Borromean windows of AAABB and its parts, in hollow wells

Particles move in the three-dimensional continuum at zero total momentum, with H = Σkᵢpᵢ² + gΣxᵢⱼ v(rᵢⱼ), p = −i∇ and v(r) = −r² exp(−r). Here k = ħ²/2m is 1 for A and 1 for B, and x is 0.5 for AA, 1 for AB and 0.8 for BB. Like particles are bosons. For AAA, AAB, ABB, AAAB, AABB and AAABB, numbered as written, bound the critical g above which H has negative spectrum. Which can be bound while none of their parts is?

Bounds are rounded outwards (lower ones down, upper ones up), which can only narrow a proved window. The table's ratios come from the printed bounds, and are also rounded outwards.

Counting nodes at zero energy shows that p² + gv first binds at g₀ ∈ [0.21685, 0.21686]. So a pair binds at g₀(kᵢ + kⱼ)/x, which is in [0.8674, 0.8675] for AA, [0.4337, 0.4338] for AB and [0.5421, 0.5422] for BB.
If the kinetic energy T is at least Σaᵢⱼpᵢⱼ², with each pᵢⱼ conjugate to rᵢⱼ, then H ≥ 0 for g ≤ g₀ min(a/x). The naive shares (kᵢ + kⱼ)/(number of bodies − 1) drop each pair's overall motion, and Hall and Post's (kᵢ + kⱼ)(mᵢ + mⱼ)/Σm do not. Better still, take a simplex with squared edges Dᵢⱼ, put (Dⱼₗ − Dᵢₗ)/2Dᵢⱼ of each spectator's pₗ into pᵢⱼ, match T whenever pᵢ = −pⱼ and the rest vanish, and tune D until a is nearly proportional to x. Shares and their equations are exact rationals, used unrounded, and decimals of a/x are rounded down. In the other direction, a trial state has negative energy above g = ⟨T⟩/⟨−Σxv⟩.

AAA. For AA, the naive a/x = 2 gives 0.4337, and Hall and Post's 8/3 gives 0.5782. A Gaussian with ⟨r²⟩ ≈ 56.1 has ⟨T⟩ ≤ 0.1606 and ⟨Σxv⟩ ≤ −0.1908, so its energy is negative from g = 0.8418.

AAB. For AA and AB, the naive a/x = (2, 1) gives 0.2168, and Hall and Post's (8/3, 4/3) gives 0.2891. Edges D₁₂ = 26 and D₁₃ = 21 give p₁₂ = (p₁ − p₂)/2 and p₁₃ = (p₁ − p₃)/2 − (5/42)p₂. Matching needs
a₁₂ + (338/441) a₁₃ = 2
(1/4) a₁₂ + (505/441) a₁₃ = 2
so T = (668/841) p₁₂² + (1323/841) (p₁₃² + p₂₃²). Now a/x ≥ (1.588, 1.573), and nothing binds up to 0.3411. A Gaussian with ⟨r²⟩ ≈ (66.5, 54.2) has ⟨T⟩ ≤ 0.1575 and ⟨Σxv⟩ ≤ −0.3164, so its energy is negative from g = 0.4978.

ABB. For AB and BB, the naive a/x = (1, 5/4) gives 0.2168, and Hall and Post's (4/3, 5/3) gives 0.2891. Edges D₁₂ = 21 and D₂₃ = 23 give p₁₂ = (p₁ − p₂)/2 + (1/21)p₃ and p₂₃ = (p₂ − p₃)/2. Matching needs
1.2046 a₁₂ + (1/4) a₂₃ ≈ 2
0.5998 a₁₂ + a₂₃ ≈ 2
so T ≈ 1.422 (p₁₂² + p₁₃²) + 1.147 p₂₃². Now a/x ≥ (1.422, 1.433), and nothing binds up to 0.3083. A Gaussian with ⟨r²⟩ ≈ (54.8, 59.6) has ⟨T⟩ ≤ 0.1601 and ⟨Σxv⟩ ≤ −0.3559, so its energy is negative from g = 0.4499.

AAAB. For AA and AB, the naive a/x = (4/3, 2/3) gives 0.1445, and Hall and Post's (2, 1) gives 0.2168. Edges D₁₂ = 5 and D₁₄ = 4 give p₁₂ = (p₁ − p₂)/2 and p₁₄ = (p₁ − p₄)/2 − (1/8)(p₂ + p₃). Matching needs
(3/2) a₁₂ + (25/32) a₁₄ = 2
(1/2) a₁₂ + (41/32) a₁₄ = 2
so T = (32/49) (p₁₂² + p₁₃² + p₂₃²) + (64/49) (p₁₄² + p₂₄² + p₃₄²). Now a/x ≥ (64/49, 64/49), and nothing binds up to 0.2832. A Gaussian with ⟨r²⟩ ≈ (65.2, 52.9) has ⟨T⟩ ≤ 0.2344 and ⟨Σxv⟩ ≤ −0.5681, so its energy is negative from g = 0.4127.

AABB. For AA, AB and BB, the naive a/x = (4/3, 2/3, 5/6) gives 0.1445, and Hall and Post's (2, 1, 5/4) gives 0.2168. Edges D₁₂ = 70, D₁₃ = 62 and D₃₄ = 61 give p₁₂ = (p₁ − p₂)/2, p₁₃ = (p₁ − p₃)/2 − (2/31)p₂ − (1/124)p₄ and p₃₄ = (p₃ − p₄)/2. Matching needs
a₁₂ + 1.2747 a₁₃ ≈ 2
(1/4) a₁₂ + 1.4510 a₁₃ + (1/4) a₃₄ ≈ 2
0.9680 a₁₃ + a₃₄ ≈ 2
so T ≈ 0.5682 p₁₂² + 1.123 (p₁₃² + p₁₄² + p₂₃² + p₂₄²) + 0.9127 p₃₄². Now a/x ≥ (1.136, 1.123, 1.140), and nothing binds up to 0.2435. A Gaussian with ⟨r²⟩ ≈ (62.4, 55.6, 55.1) has ⟨T⟩ ≤ 0.2396 and ⟨Σxv⟩ ≤ −0.6738, so its energy is negative from g = 0.3556.

AAABB. For AA, AB and BB, the naive a/x = (1, 1/2, 5/8) gives 0.1084, and Hall and Post's (8/5, 4/5, 1) gives 0.1734. Edges D₁₂ = 66, D₁₄ = 57 and D₄₅ = 53 give p₁₂ = (p₁ − p₂)/2, p₁₄ = (p₁ − p₄)/2 − (3/38)(p₂ + p₃) − (2/57)p₅ and p₄₅ = (p₄ − p₅)/2. Matching needs
(3/2) a₁₂ + 1.3407 a₁₄ ≈ 2
(1/2) a₁₂ + (125/76) a₁₄ + (1/4) a₄₅ = 2
1.2969 a₁₄ + a₄₅ ≈ 2
so T ≈ 0.4807 (p₁₂² + p₁₃² + p₂₃²) + 0.9539 (p₁₄² + p₁₅² + p₂₄² + p₂₅² + p₃₄² + p₃₅²) + 0.7629 p₄₅². Now a/x ≥ (0.9614, 0.9538, 0.9536), and nothing binds up to 0.2067. A Gaussian with ⟨r²⟩ ≈ (63.5, 55.2, 51.8) has ⟨T⟩ ≤ 0.3175 and ⟨Σxv⟩ ≤ −1.053, so its energy is negative from g = 0.3016.

Sums of correlated Gaussians (their number and time in brackets) give upper bounds. The last column is the critical g relative to the g at which one of the cluster's pairs first binds, so it is at most 1.
cluster | critical g ≥ | ≤, small basis | ≤, large basis | ratio
AAA | 0.5782 | 0.6898 (8, 0.3 s) | 0.6889 (32, 4.0 s) | [0.666, 0.795]
AAB | 0.3411 | 0.4013 (8, 0.1 s) | 0.3990 (32, 1.3 s) | [0.786, 0.920]
ABB | 0.3083 | 0.3690 (8, 0.2 s) | 0.3673 (32, 1.2 s) | [0.710, 0.847]
AAAB | 0.2832 | 0.3551 (6, 0.4 s) | 0.3524 (28, 7.2 s) | [0.652, 0.813]
AABB | 0.2435 | 0.3083 (10, 0.5 s) | 0.3072 (48, 14 s) | [0.561, 0.709]
AAABB | 0.2067 | 0.2691 (6, 0.7 s) | 0.2677 (28, 24 s) | [0.476, 0.618]
AAA is bound with no bound part for 0.6889 < g ≤ 0.8674. AAB is bound with no bound part for 0.3990 < g ≤ 0.4337. ABB is bound with no bound part for 0.3673 < g ≤ 0.4337. AAAB has negative spectrum before any pair does, but AAB is only excluded up to 0.3411, so which of them binds first is undecided. AABB is bound with no bound part for 0.3072 < g ≤ 0.3083. AAABB has negative spectrum before any pair does, but AABB is only excluded up to 0.2435, so which of them binds first is undecided.